A sum of squares for three coupled anharmonic coordinates

(a) A particle in three dimensions has H = −∇² + V with V = x⁴/2 + x²y² + 9z⁴ + x²z + y²/2 (ħ²/2m = 1). E₀ is its lowest energy. Enclose E₀ between a sum of squares and a Gaussian.
(b) As in (a), with V = x⁴/2 + 9x²y² + 9z⁴ + x²z + y²/2.

Bounds are rounded outwards (lower ones down, upper ones up). Gaps and percentages come from the rounded numbers as printed.

(a) For any real vector field W, H = ΣAᵢ†Aᵢ + U with Aᵢ = ∂ᵢ + Wᵢ and U = V + div W − |W|². So E₀ ≥ min U.

W = (2x/3, 2y/3, 2z/3) has div W = 2 and |W|² = 4x²/9 + 4y²/9 + 4z²/9, so
  U = x⁴/2 + x²y² + 9z⁴ + x²z − 4x²/9 + y²/18 − 4z²/9 + 2
    = (1/2)(x² + z − 4/9)² + 9(z² − 11/81)² + x²y² + y²/18 + (3/2)(z + 4/27)² + 1241/729
and E₀ ≥ 1241/729 > 1.70.

W = (2x/3, 2y/3, 5z/3) has div W = 3 and |W|² = 4x²/9 + 4y²/9 + 25z²/9, so
  U = x⁴/2 + x²y² + 9z⁴ + x²z − 4x²/9 + y²/18 − 25z²/9 + 3
    = (1/2)(x² − 2z²/3 + z/3 − 11/18)² + (79/9)(z² + z/79 − 181/948)² + x²y² + (2/3)(xz + x/2)² + y²/18 + (26/237)(z + 175/156)² + 4409/1872
and E₀ ≥ 4409/1872 > 2.35.

W = (5x/6, 2y/3, 2z + 1/6) has div W = 7/2 and |W|² = 25x²/36 + 4y²/9 + 4z² + 2z/3 + 1/36, so
  U = x⁴/2 + x²y² + 9z⁴ + x²z − 25x²/36 + y²/18 − 4z² − 2z/3 + 125/36
    = (1/2)(x² + z − 25/36)² + 9(z² − 7/27)² + x²y² + y²/18 + (1/6)(z + 1/12)² + 21/8
and E₀ ≥ 21/8 > 2.62.

W = (5x/6, 2y/3, x²/4 + 2z) has div W = 7/2 and |W|² = x⁴/16 + x²z + 25x²/36 + 4y²/9 + 4z², so
  U = 7x⁴/16 + x²y² + 9z⁴ − 25x²/36 + y²/18 − 4z² + 7/2
    = (7/16)(x² − 50/63)² + 9(z² − 2/9)² + x²y² + y²/18 + 6305/2268
and E₀ ≥ 6305/2268 > 2.77.

Upper bound. Let ψ² be Gaussian with variances (α, β, δ) and mean (0, 0, z₀), so that its kinetic energy is 1/(4α) + 1/(4β) + 1/(4δ). Here ⟨V⟩ = 3α²/2 + αβ + 9z₀⁴ + 54z₀²δ + 27δ² + z₀α + β/2. With α = 1/3, β = 1/2, δ = 1/6 and z₀ = 0, E₀ ≤ (3/4 + 1/2 + 3/2) + (1/6 + 1/6 + 3/4 + 1/4) = 49/12 < 4.09.

So 2.77 ≤ E₀ ≤ 4.09, a gap of 33% of the zero-point energy (3.99). Numerically (uncertified) E₀ ≈ 3.985. On the same scale the lower bounds 1.70, 2.35, 2.62 and 2.77 miss it by 57%, 41%, 34% and 30%, and the upper by 2.6%.

(b) W = (2x/3, 2y/3, 2z/3) has div W = 2 and |W|² = 4x²/9 + 4y²/9 + 4z²/9, so
  U = x⁴/2 + 9x²y² + 9z⁴ + x²z − 4x²/9 + y²/18 − 4z²/9 + 2
    = (1/2)(x² − z² + z − 4/9)² + (17/2)(z² + z/17 − 1/9)² + 9x²y² + x²z² + y²/18 + (8/17)(z + 85/144)² + 4231/2592
and E₀ ≥ 4231/2592 > 1.63.

W = (2x/3, 2y/3, 5z/3) has div W = 3 and |W|² = 4x²/9 + 4y²/9 + 25z²/9, so
  U = x⁴/2 + 9x²y² + 9z⁴ + x²z − 4x²/9 + y²/18 − 25z²/9 + 3
    = (1/2)(x² − 2z²/3 + z/3 − 11/18)² + (79/9)(z² + z/79 − 181/948)² + 9x²y² + (2/3)(xz + x/2)² + y²/18 + (26/237)(z + 175/156)² + 4409/1872
and E₀ ≥ 4409/1872 > 2.35.

W = (4x/5, 3y/5, 9z/5 + 1/5) has div W = 16/5 and |W|² = 16x²/25 + 9y²/25 + 81z²/25 + 18z/25 + 1/25, so
  U = x⁴/2 + 9x²y² + 9z⁴ + x²z − 16x²/25 + 7y²/50 − 81z²/25 − 18z/25 + 79/25
    = (1/2)(x² + z − 16/25)² + 9(z² − 53/225)² + 9x²y² + 7y²/50 + (1/2)(z − 2/25)² + 13796/5625
and E₀ ≥ 13796/5625 > 2.45.

W = (4x/5, 3y/5, x²/5 + 2z) has div W = 17/5 and |W|² = x⁴/25 + 4x²z/5 + 16x²/25 + 9y²/25 + 4z², so
  U = 23x⁴/50 + 9x²y² + 9z⁴ + x²z/5 − 16x²/25 + 7y²/50 − 4z² + 17/5
    = (23/50)(x² + 5z/23 − 16/23)² + 9(z² − 5/18)² + 9x²y² + 7y²/50 + (45/46)(z + 16/225)² + 1239/500
and E₀ ≥ 1239/500 > 2.47.

Upper bound. Here ⟨V⟩ = 3α²/2 + 9αβ + 9z₀⁴ + 54z₀²δ + 27δ² + z₀α + β/2. With α = 1/3, β = 1/3, δ = 1/6 and z₀ = 0, E₀ ≤ (3/4 + 3/4 + 3/2) + (1/6 + 1 + 3/4 + 1/6) = 61/12 < 5.09.

So 2.47 ≤ E₀ ≤ 5.09, a gap of 54% of the zero-point energy (4.85). Numerically (uncertified) E₀ ≈ 4.839. On the same scale the lower bounds 1.63, 2.35, 2.45 and 2.47 miss it by 66%, 51%, 49% and 49%, and the upper by 5.2%.